Sums of squares for a spin-½ chain with XIX, XZ and ZX terms

Each site n ∈ ℤ has a spin ½, with Pauli matrices Xₙ, Yₙ, Zₙ, and

H = Σₙ [XₙXₙ₊₂ + 0.5 XₙZₙ₊₁ − ZₙXₙ₊₁].

Bound the ground-state energy per site, e, by writing H as a constant plus squares.

Bounds are rounded outwards (lower ones down, upper ones up), but values after ≈ are rounded to the nearest. Gaps come from the printed numbers, unless stated otherwise.

Term by term, e ≥ −2.5. Anticommuting terms do better, with a term shared among its translates where that helps: (0.25X₁Z₂ + 0.25X₂Z₃)² = 0.125 and (X₁X₃ − Z₁X₂)² = 2, so e ≥ −√0.125 − √2 ≥ −1.768.

A square A†A has a nonnegative mean, and a Pauli string's lies in [−1, 1]. Write ≃ for equality once summed over translates.
A = 8 + 2X₂Z₃ − 4Z₃X₄ + 5X₁X₃ has A†A = 109 + 32X₂Z₃ − 64Z₃X₄ + 80X₁X₃ − 16X₂X₄ ≃ 109 + 32X₁Z₂ − 64Z₁X₂ + 64X₁X₃.
The summand of H is then ≃ 0.015625 A†A − 1.703125, so e ≥ −1.703125.

A better choice:
B = 1 + 2X₂Z₃ − X₁X₃ + 2Y₁Y₃ − 2Z₁Z₃ + X₃X₅ has B†B = 15 − 8Z₁X₂ + 4X₂Z₃ + 6X₁X₃ + 2X₃X₅ − 2X₁X₅ ≃ 15 + 4X₁Z₂ − 8Z₁X₂ + 8X₁X₃ − 2X₁X₅.
C = 8 + 2X₂Z₃ − 4Z₃X₄ + 2X₁X₃ + 3X₃X₅ has C†C = 97 + 32X₂Z₃ − 64Z₃X₄ + 32X₁X₃ − 16X₂X₄ + 48X₃X₅ + 12X₁X₅ ≃ 97 + 32X₁Z₂ − 64Z₁X₂ + 64X₁X₃ + 12X₁X₅.
The summand of H is then ≃ (3/56) B†B + (1/112) C†C − 187/112, so e ≥ −187/112 ≈ −1.6696.

A better choice:
D = 10 − X₂Z₃ + 4Y₂Y₃ − 7Z₃X₄ + X₁X₃ + 3Y₁Y₃ + 6X₃X₅ has D†D = 212 + 24Y₁Y₂ − 20X₂Z₃ + 80Y₂Y₃ − 8Z₂X₃ − 140Z₃X₄ + 20X₁X₃ + 60Y₁Y₃ − 6Z₁Z₃ + 14X₂X₄ + 120X₃X₅ + 12X₁X₅ ≃ 212 − 20X₁Z₂ + 104Y₁Y₂ − 148Z₁X₂ + 154X₁X₃ + 60Y₁Y₃ − 6Z₁Z₃ + 12X₁X₅.
E = 5 − X₂Z₃ + 7X₁X₃ − 7Y₁Y₃ + 7Z₁Z₃ − X₃X₅ has E†E = 174 − 14Z₁X₂ − 10X₂Z₃ + 168X₁X₃ − 168Y₁Y₃ + 168Z₁Z₃ − 10X₃X₅ − 14X₁X₅ ≃ 174 − 10X₁Z₂ − 14Z₁X₂ + 158X₁X₃ − 168Y₁Y₃ + 168Z₁Z₃ − 14X₁X₅.
F = 9 + 6X₁Z₂ − 7Y₁Y₂ − 10Z₁X₂ + 8X₂Z₃ − 2Y₂Y₃ + X₁X₃ + 5Y₁Y₃ − 10Z₁Z₃ has F†F = 460 + 248X₁Z₂ − 266Y₁Y₂ − 424Z₁X₂ + 344X₂Z₃ − 106Y₂Y₃ − 20Z₂X₃ + 118X₁X₃ + 138Y₁Y₃ − 350Z₁Z₃ ≃ 460 + 592X₁Z₂ − 372Y₁Y₂ − 444Z₁X₂ + 118X₁X₃ + 138Y₁Y₃ − 350Z₁Z₃.
The summand of H is then ≃ 0.00357 D†D + 0.00209 E†E + 0.001 F†F − 1.5805 + 0.0003 X₁Z₂ + 0.00072 Y₁Y₂ + 0.00162 Z₁X₂ + 0.002 X₁X₃ − 0.00108 Y₁Y₃ + 0.0203 Z₁Z₃ − 0.01358 X₁X₅, so e ≥ −1.6201, after subtracting the sizes of the leftover strings.

Matrix-product states of bond dimension χ give e ≤ −1.470 (χ = 2), −1.484 (χ = 4) and −1.485 (χ = 8 to 32). From its unrounded means, the best has ⟨D†D⟩ = 21.8, ⟨E†E⟩ = 12 and ⟨F†F⟩ = 8.2. With their weights these contribute 0.078 + 0.025 + 0.008 = 0.111 to its excess of about 0.135 over −1.6201, and the leftover strings the rest. The best product state found has −1.4014, which puts the correlation energy at about 0.0836. Gaps to −1.485 below are fractions of that.

A semidefinite program finds the best squares built from all strings, of limited length, in a window of sites, with leftover terms of H bounded by their size:

most factors | most sites spanned | window | strings | e ≥ | gap | time
1 | 1 | 4 | 13 | −2.5 | 12× | 0.01 s
1 | 1 | 12 | 37 | −2.5 | 12× | 0.02 s
2 | 2 | 4 | 40 | −1.673 | 225% | 0.02 s
2 | 2 | 10 | 112 | −1.556 | 85% | 0.07 s
2 | 3 | 6 | 100 | −1.568 | 99% | 0.06 s
3 | 3 | 4 | 112 | −1.673 | 225% | 0.04 s
3 | 3 | 6 | 208 | −1.565 | 96% | 0.2 s
2 | 3 | 10 | 184 | −1.532 | 56% | 0.3 s
3 | 3 | 8 | 304 | −1.531 | 55% | 0.8 s
3 | 3 | 12 | 496 | −1.511 | 31% | 5 s
3 | 4 | 6 | 397 | −1.565 | 96% | 0.6 s
4 | 4 | 6 | 640 | −1.565 | 96% | 2 s

So −1.511 ≤ e ≤ −1.485. The lower bound comes from the row (3, 3, 12), by a separate certificate that is not printed. The row (2, 3, 10) falls from −1.532 to −1.542 when the squares may not use Yₙ anywhere, −1.540 without XₙXₙ₊₁, −1.537 without ZₙXₙ₊₂, −1.533 without XₙZₙ₊₁, −1.533 without ZₙZₙ₊₂ and −1.533 without ZₙXₙ₊₁. Dropping Xₙ or the identity alone widens its unrounded gap by under 2%. Other strings, which it uses no more than these, were not tested.

uncertified mean | best row's optimum | trial state
XₙXₙ₊₂ | −0.670 | −0.659
XₙZₙ₊₁ | −0.560 | −0.550
ZₙXₙ₊₁ | 0.561 | 0.552
YₙYₙ₊₁ | −0.201 | −0.192
YₙYₙ₊₂ | −0.149 | −0.123
ZₙZₙ₊₂ | −0.431 | −0.405
XₙXₙ₊₄ | 0.608 | 0.579